Slowest relaxation of exchange of single quanta between equally spaced levels

N particles react by
A + C ⇌ 2B, k = 1 forward, 9 back
A + D ⇌ B + C, k = 1 forward, 2 back
A + E ⇌ B + D, k = 2 forward, 3 back
B + D ⇌ 2C, k = 9 forward, 2 back
B + E ⇌ C + D, k = 6 forward, 1 back
C + E ⇌ 2D, k = 4 forward, 3 back
at rates k·nn′/N, or k·n(n − 1)/N for like reactants. Bound the master equation's least nonzero decay rate Δ, over all compositions, as N → ∞.

All bounds are rounded outwards (lower ones down, upper ones up). The percentage width comes from the printed bounds.

Write dp/dt = −Hp/N. Detailed balance holds at A:B:C:D:E = 3:1:3:2:1, so H is similar to a sum of positive terms hᵢⱼ, one for each pair of particles. It conserves n(B) + 2n(C) + 3n(D) + 4n(E). Two particles: H = [[1,−18], [−1,18]] on AC,BB; H = [[1,−2], [−1,2]] on AD,BC; H = [[2,−3,0], [−2,12,−4], [0,−9,4]] on AE,BD,CC; H = [[6,−1], [−6,1]] on BE,CD; H = [[4,−6], [−4,6]] on CE,DD; and H = 0 on any other pair. So a pair term has norm 19.

Upper bounds. The fractions obey a′ = −ac − ad − 2ae + 9b² + 2bc + 3bd, b′ = 2ac + ad + 2ae − 18b² − 2bc − 12bd − 6be + 2c² + cd, c′ = −ac + ad + 9b² − 2bc + 18bd + 6be − 4c² − cd − 4ce + 3d², d′ = −ad + 2ae + 2bc − 12bd + 6be + 2c² − cd + 8ce − 6d², e′ = −2ae + 3bd − 6be + cd − 4ce + 3d². Near an equilibrium, linear observables are eigenfunctions up to an error of order 1/√N, so each nonzero eigenvalue x of the linearized dynamics is at least Δ. Among the species present, its matrix is minus the Jacobian. For absent species it is instead minus the rate matrix of one such particle in that background, which counts as lost when a reaction leaves two of them. A search for equilibria with low x gave these examples. By composition A:B:C:D:E,
1:0:0:0:0 has [[0,0,0,0,0], [0,0,0,0,0], [0,0,1,0,0], [0,0,0,1,0], [0,0,0,0,2]], x²(x − 1)²(x − 2) = 0, so Δ ≤ 1.
0:0:0:0:1 has [[2,0,0,0,0], [0,6,0,0,0], [0,0,4,0,0], [0,0,0,0,0], [0,0,0,0,0]], x²(x − 2)(x − 4)(x − 6) = 0, so Δ ≤ 2.
3:4:48:128:256 has [[688,−552,−5,−9,6], [−736,3312,−318,−3,18], [−80,−3816,1547,−795,168], [−384,−96,−2120,1635,−414], [512,1152,896,−828,222]]/439, so Δ ≤ 1.511.
3:1:3:2:1 has [[7,−30,1,0,6], [−10,72,−18,6,0], [1,−54,35,−30,6], [0,12,−20,42,−36], [2,0,2,−18,24]]/10, x²(125x³ − 2250x² + 11480x − 15204) = 0, so Δ ≤ 2.063.
3:2:12:16:16 has [[60,−108,−1,−3,6], [−72,384,−66,9,6], [−4,−396,183,−123,36], [−16,72,−164,231,−114], [32,48,48,−114,66]]/49, x²(2401x³ − 45276x² + 235769x − 279558) = 0, so Δ ≤ 1.679.

Lower bounds. H² sums products of pair terms that coincide (≥ 0), share one particle (T) or are disjoint (R ≥ 0). If T + tR ≥ κH for n particles and some fixed t, averaging over the n-subsets of N particles gives T + tR(n − 3)/(N − 3) ≥ κH(N − 2)/(n − 2). For large N the left side is at most H², so Δ ≥ κ/(n − 2). For n = 3, κ is the least generalized eigenvalue away from the zero mode. On the classes of connected states on which H acts:
AAC,ABB: H = [[2,−18], [−2,18]], T = [[2,−18], [−2,18]], κ = 1
AAD,ABC,BBB: H = [[2,−2,0], [−2,3,−54], [0,−1,54]], T = [[2,−4,108], [−4,42,−2052], [2,−38,1944]], κ² − 37κ + 34 = 0, κ = (37 − 3√137)/2
AAE,ABD,ACC,BBC: H = [[4,−3,0,0], [−4,13,−4,−4], [0,−9,6,−18], [0,−1,−2,22]], T = [[8,−9,0,12], [−12,32,−4,−56], [0,−9,18,−126], [4,−14,−14,170]], 4κ³ − 46κ² + 127κ − 99 = 0, κ = 1.418
ABE,ACD,BBD,BCC: H = [[8,−1,−6,0], [−6,3,−18,−4], [−2,−1,42,−4], [0,−1,−18,8]], T = [[30,2,−198,16], [12,8,−360,40], [−66,−20,1152,−132], [24,10,−594,76]], 14κ³ − 438κ² + 1375κ − 648 = 0, κ = 0.5745
ACE,ADD,BBE,BCD,CCC: H = [[7,−6,−18,−3,0], [−4,8,0,−2,0], [−1,0,30,−1,0], [−2,−2,−12,15,−12], [0,0,0,−9,12]], T = [[28,−24,−288,6,0], [−16,26,96,−28,24], [−16,8,504,−35,12], [4,−28,−420,156,−132], [0,18,108,−99,96]], 34κ⁴ − 1048κ³ + 9168κ² − 24605κ + 16580 = 0, κ = 1.014
ADE,BCE,BDD,CCD: H = [[3,−2,−6,0], [−1,12,−6,−2], [−2,−4,30,−4], [0,−6,−18,6]], T = [[10,0,−102,16], [0,94,−150,2], [−34,−100,576,−72], [24,6,−324,54]], 7κ³ − 183κ² + 948κ − 606 = 0, κ = 0.7427
AEE,BDE,CCE,CDD: H = [[4,−3,0,0], [−4,18,−4,−2], [0,−9,12,−6], [0,−6,−8,8]], T = [[8,−24,0,6], [−32,156,−40,−14], [0,−90,96,−42], [24,−42,−56,50]], 2κ³ − 33κ² + 142κ − 60 = 0, κ = 0.4730
BEE,CDE,DDD: H = [[12,−1,0], [−12,5,−18], [0,−4,18]], T = [[72,−10,18], [−120,62,−234], [48,−52,216]], κ² − 18κ + 68 = 0, κ = 9 − √13
CEE,DDE: H = [[8,−6], [−8,6]], T = [[32,−24], [−32,24]], κ = 4
So Δ ≥ 0.473.
For n = 4, t = 1, κ is the least generalized eigenvalue away from the zero mode. On the worst classes of connected states on which H acts:
AAAD,AABC,ABBB: H = [[3,−2,0], [−3,4,−54], [0,−2,54]], T + R = [[6,−8,108], [−12,86,−2106], [6,−78,1998]], κ² − 39κ + 70 = 0, κ = (39 − √1241)/2
ACEE,ADDE,BBEE,BCDE,BDDD,CCCE,CCDD: H = [[13,−6,−18,−3,0,0,0], [−8,10,0,−2,−9,0,0], [−1,0,42,−1,0,0,0], [−4,−2,−24,25,−18,−12,−4], [0,−2,0,−4,54,0,−4], [0,0,0,−9,0,24,−6], [0,0,0,−6,−27,−12,14]], T + R = [[128,−72,−576,−42,108,0,12], [−96,94,192,−4,−414,24,32], [−32,8,1296,−57,18,12,4], [−56,−4,−1368,588,−1116,−348,16], [32,−92,96,−248,2376,96,−192], [0,18,216,−261,324,480,−132], [24,48,144,24,−1296,−264,260]], κ = 1.906
AEEE,BDEE,CCEE,CDDE,DDDD: H = [[6,−3,0,0,0], [−6,24,−4,−2,0], [0,−9,20,−6,0], [0,−12,−16,12,−36], [0,0,0,−4,36]], T + R = [[24,−48,0,6,0], [−96,384,−80,−34,72], [0,−180,320,−114,216], [72,−204,−304,294,−1368], [0,48,64,−152,1080]], 8κ⁴ − 507κ³ + 10214κ² − 72696κ + 105056 = 0, κ = 1.911
So Δ ≥ 0.943.

Lower bounds on Δ as n grows. Knabe's version uses only the n-particle gap ε and the pair term's norm, and the other columns are κ/(n − 2):
n | largest matrix | gap ε of H ≥ | Knabe (ε − 19)/(n − 2) | t = 0 | t = 1 | t = 100 | seconds
3 | 5 | 3.639 | none | 0.473 | 0.473 | 0.473 | 0.07
4 | 8 | 4.921 | none | 0.798 | 0.943 | 0.943 | 0.1
5 | 12 | 5.882 | none | 0.884 | 0.943 | 0.943 | 0.1
7 | 24 | 7.804 | none | 0.943 | 0.943 | 0.943 | 0.2
10 | 55 | 10.68 | none | 0.943 | 0.943 | 0.943 | 0.5
15 | 150 | 15.49 | none | 0.944 | 0.944 | 0.944 | 2

So 0.944 ≤ Δ ≤ 1, a width of 5.6% of the upper bound. A worst state (uncertified) at n = 15, t = 100 has mean composition 92:1:1:6:≈0%, against 100:0:0:0:0% for the best equilibrium above.